The best shape of cluster for the Kondo lattice model on the triangular lattice at n = 7/5

Spin-½ electrons move on an infinite two-dimensional lattice. Each site i also has a localized spin ½, labelled i′. The bond vectors, in the lattice basis, are (1,0), (0,1), (1,1). Each site has six bonds.

  H = −Σ_bonds t T_ij + Σ_sites J_K S_i·S_i′,

with T_ij = Σ_σ (c†_iσ c_jσ + h.c.), n_i = n_i↑ + n_i↓ and S_i the spin at i. Here t = 1 and J_K = −8. There are n = 7/5 electrons per site, and e is the ground-state energy per site.

Which of these clusters of five sites gives the highest lower bound on e? Sites are named by position, so 10 is the site at (1,0).
  (a) 01 02 10 11 22
  (b) 00 01 10 11 22
  (c) 00 01 11 21 22
  (d) 00 01 02 11 12

Bounds are rounded outwards (lower ones down, upper ones up). Gaps come from the printed numbers.

Averaging a ground state over the lattice's symmetries keeps its energy and gives equivalent terms equal means. So if a cluster operator h has the same total coefficient, for each type of term, as one cell of H − μ Σ n_i, then e − 1.4μ = ⟨h⟩, which is at least the lowest level λ of h over all sectors of particle number and Sᶻ. Each bound has its own best μ, and a cluster's means refer to a mixture of the lowest states of h with the right density. A cell has three bonds, so with the sites numbered as listed, equal weights are:
cluster | bonds | shape | weight of a bond | of a site
(a) | 12 14 34 45 | tree | 3/4 | 1/5
(b) | 12 13 14 24 34 45 | two triangles, one dangling site | 1/2 | 1/5
(c) | 12 13 23 34 35 45 | two triangles | 1/2 | 1/5
(d) | 12 14 23 24 25 35 45 | three triangles | 3/7 | 1/5

Upper bounds come from trial states. Uncorrelated sites, filled at random so as to minimize just the on-site terms, have energy −1.2. A Fermi sea among frozen local spins (a net spin of 0.80 per site) gives e ≤ −2.2324. Separate strips holding 11/15 of the bonds, in matrix-product states of bond dimension 50, give e ≤ −2.0956. A gap is the distance from a lower bound to −2.2324, relative to the energy −1.2 + 2.2324 = 1.0324 gained over the uncorrelated sites.

Each bound is at its best μ. N lists the particle numbers in one optimal mixture, with uncertified probabilities.
cluster | equal weights | optimized weights | gap | N | seconds
(a) | −3.9420 | −3.6330 | 136% | 7 | 2
(b) | −3.1126 | −2.7984 | 55% | 7 | 2
(c) | −2.9808 | −2.8481 | 60% | 7 | 1
(d) | −2.8606 | −2.7228 | 48% | 7 | 2

Cluster (d) is best either way. Here a cluster with more bonds always gives the better optimized bound. Reweighting helps (b) most, by 0.3142.

The weights of (a), at μ = 3.4, round to
  h = −0.41 T_12 − 1.21 T_14 − 1.38(T_34 + T_45)/2 − 2.04 S_1·S_1′ − 1.28(S_3·S_3′ + S_5·S_5′)/2 − 4.68 S_4·S_4′ − 0.96 n_1 − 0.18 n_2 − 0.41(n_3 + n_5)/2 − 1.85 n_4.
With 0, 1, 2, … electrons the lowest levels are about 0.00, −3.90, −6.49, −7.31, −7.91, −8.25, −8.359, −8.393, −8.390, −7.93, −6.80. The proved minimum gives e ≥ −8.3931 + 3.4 × 1.4 = −3.6331. A separate certificate, not shown, has less rounded coefficients, and its own minimum over all particle numbers gives −3.6330.

The weights of (b), at μ = 3.71, round to
  h = −1.03(T_12 + T_13)/2 − 0.82 T_14 − 1.1(T_24 + T_34)/2 − 0.05 T_45 − 1.47 S_1·S_1′ − 4.46(S_2·S_2′ + S_3·S_3′)/2 − 2.02 S_4·S_4′ − 0.05 S_5·S_5′ − 1.05 n_1 − 1.48(n_2 + n_3)/2 − 1.17 n_4 − 0.01 n_5.
The levels are about 0.00, −3.03, −5.48, −6.71, −7.46, −7.952, −7.992, −7.995, −7.987, −7.84, −7.42. The proved minimum gives e ≥ −7.9954 + 3.71 × 1.4 = −2.8014. A separate certificate with less rounded coefficients gives −2.7984.

For (d), at μ = 3.31, h is the sum over rows of the coefficient times the average of the operators.
operators | equal share | mean at equal shares (uncertified) | optimized coefficient, rounded
T_ij, total −3:
  T_12, T_23 | 2/7 | 0.61 | −0.69
  T_14, T_35 | 2/7 | 0.76 | −0.57
  T_24, T_25 | 2/7 | 0.27 | −1.3
  T_45 | 1/7 | 0.96 | −0.44
S_i·S_i′, total −8:
  S_1·S_1′, S_3·S_3′ | 2/5 | 0.11 | −2.1
  S_2·S_2′ | 1/5 | 0.15 | −1.82
  S_4·S_4′, S_5·S_5′ | 2/5 | 0.14 | −4.08
n_i, total −3.31:
  n_1, n_3 | 2/5 | 1.51 | −0.72
  n_2 | 1/5 | 1.37 | −0.97
  n_4, n_5 | 2/5 | 1.30 | −1.62
The levels are about 0.00, −2.67, −4.76, −5.76, −6.48, −6.94, −7.345, −7.357, −7.340, −7.01, −6.62. The proved minimum gives e ≥ −7.3570 + 3.31 × 1.4 = −2.7230. A separate certificate with less rounded coefficients gives −2.7228. Equal weights let ⟨T_45⟩ exceed ⟨T_24⟩ by 0.69, and the optimum brings both to about 0.55.

The gap 0.4904 of (d) splits among the terms of H by the difference of their uncertified means:
term | coefficient per site | mean in the bound | in the best trial state | part of the gap
T_ij | −3 | 0.54528 | 0.34414 | 0.603
S_i·S_i′ | −8 | 0.13587 | 0.15000 | −0.113

Two shapes can share H, each adding its own λ. Pairing (d) with (b) gains nothing at this precision. No other pair was tried.

Result: −2.7228 ≤ e ≤ −2.2324, a gap of 48%. The lower bound comes from the separate certificate for cluster (d).

With J_K tripled, the optimized bounds become (a) −5.6416, (b) −5.0980, (c) −5.1657 and (d) −5.0220, so the lead is unchanged.